A quantum dot of 19 unit cubes in four layers

Layer 1:
· · A ·
· · B ·
C D E F
G · · ·

Layer 2:
· · · ·
· · H ·
I J K L
M N · ·

Layer 3:
· · · ·
· · O ·
· P Q R
· · · ·

Layer 4:
· · · ·
· · · ·
· · S ·
· · · ·

Layers are stacked along z, with x to the right and y up the page. Bound the lowest eigenvalue λ of the continuum −∇² in the union of A to S, with ψ = 0 on its surface. Which shared faces matter most to the lower bound?

Bounds are rounded outwards (lower ones down, upper ones up). Gaps and losses come from the printed bounds.

Enlarging the dot lowers λ, so the enclosing 4×4×4 box gives λ ≥ π²(1/16 + 1/16 + 1/16) ≥ 1.850. The ball of the same volume 19, with a radius just under 1.6554, lies lower too (Faber–Krahn), so λ ≥ π²/1.6554² ≥ 3.601. Along a wall-to-wall chord of length ℓ, the kinetic energy is at least π²/ℓ² per unit probability. Summed over the axis-parallel chords through a point, 1/ℓ² is 1/16 + 1/16 + 1/9 = 17/72 in E; 1/16 + 1/16 + 1/4 = 3/8 in K; 1/16 + 1/9 + 1/4 = 61/144 in J and Q; 1/16 + 1/4 + 1/4 = 9/16 in C and I; 1/4 + 1/4 + 1/4 = 3/4 in M; 1/16 + 1/9 + 1 = 169/144 in D, F and L; and no less in A, B, G, H, N, O, P, R and S. So λ ≥ 17π²/72 ≥ 2.330.

A plane section, which costs at least its own lowest level (certified separately), can replace two of the chords. Each cube then pays for its section and for the chord normal to it.

normal | sections and their lower bounds | a cheapest cube | λ ≥
x | ABEHKOQS 3.41; CGIM 4.93; DJNP 8.10; FLR 10.96 | E: 3.41 + π²/16 | 4.02
y | CDEFIJKLPQRS 1.88; GMN 9.58; BHO 10.96; A 19.73 | E: 1.88 + π²/9 | 2.97
z | HIJKLMN 4.65; ABCDEFG 7.90; OPQR 8.10; S 19.73 | K: 4.65 + π²/16 | 5.26

The inscribed 3×1×3 box DEFJKLPQR gives λ ≤ 11π²/9 ≤ 12.07. A better trial state mixes the normalized ground states of four boxes, each extended by zero: u₁ on DEFJKLPQR (3×1×3, level 12.07), u₂ on BEHKOQ (1×2×3, level 13.44), u₃ on IJMN (2×2×1, level 14.81) and u₄ on EKQS (1×1×4, level 20.36). Where they overlap, (∫uᵢuⱼ, ∫∇uᵢ·∇uⱼ) is (0.429, 2.01) for u₁u₂; (0.0801, 0.00615) for u₁u₃; (0.639, 7.39) for u₁u₄; (0.535, 6.92) for u₂u₄. These are rounded to the safe side, and ψ = 5u₁ + 4u₂ + u₃ − u₄ has ∫ψ² ≥ 50.291 and ∫|∇ψ|² ≤ 503.1615, so λ ≤ 10.01.

Hersch's method gives each shared face its own number p, and adds p∫ψ² over that face to the energy on one side and −p∫ψ² on the other, which changes nothing in total. Each cube then separates into intervals with these Robin coefficients at their ends (∞ at walls), and λ is at least the lowest cube's level. The table gives each interval's two coefficients and its ground state, with rounded constants and coordinates measured within the cube, and adds up the exact levels, each rounded down.

cube | x ends: ground state | y | z | level ≥
A | (∞, ∞): sin(πx) | (−3.4, ∞): sinh(3.39(1−y)) | (∞, ∞): sin(πz) | 9.86 − 11.51 + 9.86 = 8.21
B | (∞, ∞): sin(πx) | (−1.8, 3.4): sinh(1.77(1−y) + 0.58) | (∞, −0.6): sin(1.05z) | 9.86 − 3.13 + 1.10 = 7.83
C | (∞, 0.2): sin(1.69x) | (1.1, ∞): sin(2.06(1−y)) | (∞, −0.7): sin(0.921z) | 2.85 + 4.24 + 0.84 = 7.93
D | (−0.2, −0.7): cosh(1.03x − 0.20) | (∞, ∞): sin(πy) | (∞, −1.3): sinh(0.978z) | −1.06 + 9.86 − 0.96 = 7.84
E | (0.7, 1.8): cos(1.38x − 0.47) | (∞, 1.8): sin(2.25y) | (∞, −0.7): sin(0.921z) | 1.91 + 5.04 + 0.84 = 7.79
F | (−1.8, ∞): sinh(1.68(1−x)) | (∞, ∞): sin(πy) | (∞, −0.6): sin(1.05z) | −2.82 + 9.86 + 1.10 = 8.14
G | (∞, ∞): sin(πx) | (∞, −1.1): sinh(0.553y) | (∞, −1.5): sinh(1.29z) | 9.86 − 0.31 − 1.66 = 7.89
H | (∞, ∞): sin(πx) | (−1.8, ∞): sinh(1.68(1−y)) | (0.6, 0.5): cos(1.00z − 0.54) | 9.86 − 2.82 + 1.00 = 8.04
I | (∞, −0.7): sin(0.921x) | (0.5, ∞): sin(1.84(1−y)) | (0.7, ∞): sin(1.92(1−z)) | 0.84 + 3.37 + 3.68 = 7.89
J | (0.7, −0.4): sin(0.135x + 0.19) | (2.3, ∞): sin(2.35(1−y)) | (1.3, 1.6): cos(1.52z − 0.71) | 0.01 + 5.50 + 2.30 = 7.81
K | (0.4, 1.8): cos(1.26x − 0.31) | (∞, 1.8): sin(2.25y) | (0.7, 0.6): cos(1.08z − 0.57) | 1.59 + 5.04 + 1.16 = 7.79
L | (−1.8, ∞): sinh(1.68(1−x)) | (∞, ∞): sin(πy) | (0.6, 0.3): cos(0.905z − 0.59) | −2.82 + 9.86 + 0.81 = 7.85
M | (∞, −0.3): sin(1.35x) | (∞, −0.5): sin(1.17y) | (1.5, ∞): sin(2.17(1−z)) | 1.82 + 1.35 + 4.72 = 7.89
N | (0.3, ∞): sin(1.74(1−x)) | (∞, −2.3): sinh(2.25y) | (∞, ∞): sin(πz) | 3.03 − 5.06 + 9.86 = 7.83
O | (∞, ∞): sin(πx) | (−1.9, ∞): sinh(1.80(1−y)) | (−0.5, ∞): sin(1.17(1−z)) | 9.86 − 3.24 + 1.35 = 7.97
P | (∞, −1): x | (∞, ∞): sin(πy) | (−1.6, ∞): sinh(1.43(1−z)) | 9.86 − 2.04 = 7.82
Q | (1, 2): cos(1.51x − 0.59) | (∞, 1.9): sin(2.27y) | (−0.6, 3.4): sin(0.623(1−z) + 0.18) | 2.27 + 5.14 + 0.38 = 7.79
R | (−2, ∞): sinh(1.92(1−x)) | (∞, ∞): sin(πy) | (−0.3, ∞): sin(1.35(1−z)) | −3.67 + 9.86 + 1.82 = 8.01
S | (∞, ∞): sin(πx) | (∞, ∞): sin(πy) | (−3.4, ∞): sinh(3.39(1−z)) | 9.86 + 9.86 − 11.51 = 8.21

Hence λ ≥ 7.79, set by E, K and Q, which beats the planes' 5.26. Subdividing tightens this. Each row below uses the optimal p on its grid for the lower bound, and Rayleigh–Ritz with piecewise triquadratic functions for the upper one. Graded parts grow as 1:3:5 from both ends.

parts per side | numbers p | functions | lower | upper | gap/upper | time
1 | 27 | 55 | 7.85 | 9.17 | 14% | 20 ms
2 equal | 336 | 783 | 8.17 | 9.01 | 9.3% | 80 ms
4 equal | 3168 | 7903 | 8.51 | 8.92 | 4.6% | 1.0 s
4 graded | 3168 | 7903 | 8.61 | 8.89 | 3.1% | 1.0 s
6 graded | 11232 | 28655 | 8.73 | 8.88 | 1.7% | 10 s

The undivided cubes give 7.859 with optimal p. Here one face at a time is held at p = 0, a plain Neumann cut, and the others are re-optimized.

face | size of its best p | λ ≥ | loss
H–K | 1.84 | 7.017 | 0.842
J–N | 2.31 | 7.043 | 0.816
O–Q | 1.95 | 7.437 | 0.422
K–L | 1.82 | 7.492 | 0.367
J–P | 1.60 | 7.550 | 0.309
B–E | 1.80 | 7.610 | 0.249
D–J | 1.24 | 7.623 | 0.236
Q–R | 2.00 | 7.660 | 0.199
Q–S | 3.45 | 7.692 | 0.167
E–K | 0.73 | 7.723 | 0.136
E–F | 1.88 | 7.742 | 0.117
K–Q | 0.60 | 7.753 | 0.106
P–Q | 1.00 | 7.755 | 0.104
J–K | 0.38 | 7.773 | 0.086

No other face costs more than the last row. The largest p, 3.45 at A–B (tied with one other), isn't the most needed: its two cubes hold 2.1% of the best trial state, and those of H–K hold 38%.